Effective mass along ∇x from the ground state's density, in an orthorhombic lattice with space group Pna2₁

In the infinite continuum, H = −∇² + (∇²√ρ)/√ρ has ground state √ρ, where

ρ = 1 − 0.2 C₁ + 0.6 C₂ + 0.3 C₃ − 0.6 C₄
C₁ = cos x cos y
C₂ = sin y sin z
C₃ = sin y cos z
C₄ = sin x cos y sin z

The coordinates are the phases of the reciprocal basis vectors, in which ∇² = ∂x² + 1.5∂y² + 2∂z². For small k along ∇x the lowest band is φ|k|². Bound φ = m/m*, which is also a mean-field condensate's superfluid fraction at this density.

Bounds are rounded outwards (lower ones down, upper ones up). Percentages come from the printed numbers.

For periodic u, the state √ρ exp(iκ(x + u)) has energy κ²J, where J = ⟨ρ|∇(x + u)|²⟩ is a mean over the cell. The best u is exact to order κ², so φ = min J. Subdividing the cell proves 0.1 ≤ ρ ≤ 1.9, so φ ≥ 0.1. By Cauchy–Schwarz, any conserved current also gives a lower bound. A uniform one gives φ ≥ 1/⟨1/ρ⟩ ≥ 0.76, and straight streamlines (Leggett) the mean of each line's harmonic mean, φ ≥ 0.93. At fixed x, ρ averages to 1, so no u(x) improves on φ ≤ 1.

Any u has a residual r = ∇·ρ∇(x + u), and correcting it would lower J by exactly ⟨r (−∇·ρ∇)⁻¹ r⟩. Replacing ρ there by its extremes puts the minimum between J − R/0.1 and J − R/1.9, where R = ⟨r (−∇²)⁻¹ r⟩. These 15 waves are needed, with −∇²f = tf:

wave | t | mean square
f₁ = sin x cos y | 2.5 | 1/4
f₂ = cos x cos y sin z | 4.5 | 1/8
f₃ = sin z | 2 | 1/2
f₄ = sin 2x | 4 | 1/2
f₅ = cos 2x sin z | 6 | 1/4
f₆ = cos x sin 2y | 7 | 1/4
f₇ = cos 2y sin z | 8 | 1/4
f₈ = sin x sin 2y cos z | 9 | 1/8
f₉ = sin x sin 2y sin z | 9 | 1/8
f₁₀ = sin 2x cos 2y | 10 | 1/4
f₁₁ = cos 2x cos 2y sin z | 12 | 1/8
f₁₂ = sin 2x cos 2z | 12 | 1/4
f₁₃ = cos x sin 2y sin 2z | 15 | 1/8
f₁₄ = cos x sin 2y cos 2z | 15 | 1/8
f₁₅ = sin 2x cos 2y cos 2z | 18 | 1/8

∇x·∇C₁ = −f₁, ∇x·∇C₂ = 0, ∇x·∇C₃ = 0 and ∇x·∇C₄ = f₂. So u = 0 has r = 0.2 f₁ − 0.6 f₂ and R = 0.2²×(1/4)/2.5 + 0.6²×(1/8)/4.5 ≈ 0.01400, giving 0.860 ≤ φ ≤ 0.993, which gains nothing from below. Next vary u in f₁ and f₂.

−∇·(C₁∇f₁) = (1/2) f₄ + (5/4) f₁₀
−∇·(C₂∇f₁) = 2 f₉
−∇·(C₃∇f₁) = 2 f₈
−∇·(C₄∇f₁) = −(1/2) f₅ + (3/4) f₇ − (5/4) f₁₁
−∇·(C₁∇f₂) = (1/2) f₃ + f₅ + (5/4) f₇ + (7/4) f₁₁
−∇·(C₂∇f₂) = f₆ − 2 f₁₄
−∇·(C₃∇f₂) = 2 f₁₃
−∇·(C₄∇f₂) = (1/4) f₄ + (5/8) f₁₀ − (3/4) f₁₂ − (9/8) f₁₅

With coefficients c₁ and c₂, J = 1 − 0.1 c₁ + 0.15 c₂ + 0.625 c₁² + 0.5625 c₂². Near its minimum, u = 0.08 f₁ − 0.13 f₂ has J ≈ 0.9860 and
r = −0.015 f₂ − 0.013 f₃ − 0.0115 f₄ − 0.05 f₅ + 0.078 f₆ + 0.0035 f₇ − 0.048 f₈ − 0.096 f₉ − 0.02875 f₁₀ − 0.1055 f₁₁ + 0.0585 f₁₂ + 0.078 f₁₃ − 0.156 f₁₄ + 0.08775 f₁₅.
Then R ≈ 0.00106 (its largest parts being 20% from f₆, 19% from f₁₄ and 12% from f₉), so 0.975 ≤ φ ≤ 0.986. The best u has the symmetry of ∇x·∇ρ, and all such waves up to a cutoff give:

symmetrized waves in u | J ≤ | φ ≥ | φ ≤ | width/(1 − φ) | time
7 with t ≤ 4.5 | 0.9860 | 0.9754 | 0.9854 | 65% | 6 ms
17 with t ≤ 9 | 0.9854 | 0.9791 | 0.9851 | 39% | 6 ms
39 with t ≤ 16.5 | 0.9848 | 0.9832 | 0.9848 | 10% | 1 ms
86 with t ≤ 26 | 0.98464 | 0.98423 | 0.98462 | 2.5% | 5 ms
196 with t ≤ 46.5 | 0.984582 | 0.984525 | 0.984579 | 0.35% | 31 ms
432 with t ≤ 79.5 | 0.9845730 | 0.9845663 | 0.9845727 | 0.041% | 24 ms

So 1.0156690 ≤ m*/m ≤ 1.0156757. Second order in ρ − 1 gives 1 − 0.01400, which is provably too high, by about 9.3% of 1 − φ. Along ∇y, φ lies in [0.9227, 0.9229], so that direction is heavier. Along ∇z, φ lies in [0.9055, 0.9057], so that direction is heavier.

Changing the modulation gives:

ρ | second order | certified φ
1 − 0.1 C₁ + 0.3 C₂ + 0.15 C₃ − 0.3 C₄ | 0.9965 | [0.9964, 0.9965]
1 + 0.6 C₂ + 0.3 C₃ − 0.6 C₄ | 0.9900 | [0.9890, 0.9891]
1 − 0.2 C₁ + 0.3 C₃ − 0.6 C₄ | 0.9860 | [0.9854, 0.9855]
1 − 0.2 C₁ + 0.6 C₂ − 0.6 C₄ | 0.9860 | [0.9847, 0.9848]
1 − 0.2 C₁ + 0.6 C₂ + 0.3 C₃ | 0.9960 | [0.9957, 0.9958]